Bound states of a network with five attractive vertices and four leads

The wires are AB, BC, FH, GI of length 1; BD, BE, HJ of length 2; AD, CF, FG, HK of length 3. Half-infinite leads start at B (two of them), C and F. A continuous ψ has the energy ∫ψ′² + Σαψ(vertex)², with α = −1 at A, D, G, H and J; α = 0 at B, C, E, F, I and K. Count the levels λ = −κ² below the continuum, and bound them.

Bounds on λ and κ are rounded outwards (lower ones down, upper ones up), and for the supersolution κ coth κℓ is rounded down and κ/sinh κℓ up. Percentages and factors come from the printed bounds, and are rounded up.

For given vertex values, named after the vertices, the least energy is approached with ψ linear on the wires and nearly constant on the leads:

A²/3 + 3B² + 4C²/3 − D²/6 + E²/2 + 5F²/3 + G²/3 + 5H²/6 + I² − J²/2 + K²/3 − 2AB − 2AD/3 − 2BC − BD − BE − 2CF/3 − 2FG/3 − 2FH − 2GI − HJ − 2HK/3
= (1/2)(E − B)² + (I − G)² − (2/3)(G + F/2)² − (1/2)(J + H)² + (1/3)(K − H)² + (H − F)² + (5/6)(F − 2C/5)² + (6/5)(C − 5B/6)² + (1/3)(A − 3B − D)² − (4/3)(B + 9D/8)² + (19/16)D².

With three negative squares, there are exactly three negative levels.

Cutting every wire at its midpoint lowers all levels, and forcing ψ = 0 at a vertex's neighbours raises the lowest. Either way, each attractive vertex is left at the centre of a star, whose κ solves one equation.

vertex | cut star | pinned star
A, G | κ[tanh(κ/2) + tanh(3κ/2)] = 1, κ ≤ 0.816 | unbound: Σ1/ℓ = 4/3 ≥ 1
D | κ[tanh(κ) + tanh(3κ/2)] = 1, κ ≤ 0.714 | κ[coth(2κ) + coth(3κ)] = 1, κ ≥ 0.323
H | κ[tanh(κ/2) + tanh(κ) + tanh(3κ/2)] = 1, κ ≤ 0.627 | unbound: Σ1/ℓ = 11/6 ≥ 1
J | κ[tanh(κ)] = 1, κ ≤ 1.2 | κ[coth(2κ)] = 1, κ ≥ 0.957

So −1.44 ≤ λ₁ ≤ −0.915.

For given vertex values, the least energy plus κ²∫ψ² is a quadratic form. Its matrix Q has the diagonal α + κ×(leads) + Σκ coth κℓ and the off-diagonals −κ/sinh κℓ. At κ = 1, (κ coth κℓ, κ/sinh κℓ) is (1.313, 0.851) for ℓ = 1; (1.037, 0.276) for ℓ = 2; (1.004, 0.100) for ℓ = 3. Rounded down and applied to (1, 1, 1, 1, 1, 2, 1, 7, 1, 53, 1), Q gives

A: 1.317×1 − 0.851×1 − 0.100×1 = 0.366
B: 6.700×1 − 0.851×(1 + 1) − 0.276×(1 + 1) = 4.446
C: 3.317×1 − 0.851×1 − 0.100×2 = 2.266
D: 1.041×1 − 0.100×1 − 0.276×1 = 0.665
E: 1.037×1 − 0.276×1 = 0.761
F: 4.321×2 − 0.100×(1 + 1) − 0.851×7 = 2.485
G: 1.317×1 − 0.100×2 − 0.851×1 = 0.266
H: 2.354×7 − 0.851×2 − 0.276×53 − 0.100×1 = 0.048
I: 1.313×1 − 0.851×1 = 0.462
J: 0.037×53 − 0.276×7 = 0.029
K: 1.004×1 − 0.100×7 = 0.304

Such a positive vector with no negative row (a supersolution) makes Q positive semidefinite, so λ₁ ≥ −1. In general Q has one negative pivot for each level below −κ². Take the pivots from A to K.

At κ = 0.998 they are 1.31, 6.14, 3.19, 1.01, 1.02, 4.31, 1.31, 2.18, 0.759, 0.00055, 0.706, and at 0.997 the negative one is J's −0.00045, so −0.9961 ≤ λ₁ ≤ −0.9940.
At κ = 0.632 they are 0.791, 3.90, 2.20, 0.247, 0.680, 3.07, 0.779, 1.24, −0.00059, 0.470, 0.561, and at 0.631 the negative ones are I's −0.0034 and J's −0.23, so −0.3995 ≤ λ₂ ≤ −0.3981.
At κ = 0.543 they are 0.683, 3.32, 1.95, 0.018, 0.024, 1.80, 0.656, 0.841, −0.322, −0.499, 0.553, and at 0.542 the negative ones are E's −0.10, I's −0.28 and J's −0.47, so −0.2949 ≤ λ₃ ≤ −0.2937.

Against those upper bounds, κ² of the deepest cut stars overstates the binding energies by at most 45%, 68% and a factor of 2.3, and the supersolution, with κ set just above the numerical ground state's, overstates the first by at most 0.61%.

With R the inverse of the zero-energy form's matrix, changing one α by −1/Rᵥᵥ makes that form singular, and a level passes through zero.

vertex | α | Rᵥᵥ | the count becomes
A | −1 | 1 | 4 for α < −2
B | 0 | 6/19 | 4 for α < −19/6 ≈ −3.17
C | 0 | 20/19 | 4 for α < −19/20 ≈ −0.950
D | −1 | 16/19 | 4 for α < −35/16 ≈ −2.19
E | 0 | 44/19 | 4 for α < −19/44 ≈ −0.432
F | 0 | 26/19 | 4 for α < −19/26 ≈ −0.731
G | −1 | −22/19 | 2 for α ≥ −3/22 ≈ −0.136
H | −1 | 45/19 | 4 for α < −64/45 ≈ −1.42
I | 0 | −3/19 | 2 for α ≥ 19/3
J | −1 | 7/19 | 4 for α < −26/7 ≈ −3.71
K | 0 | 102/19 | 4 for α < −19/102 ≈ −0.186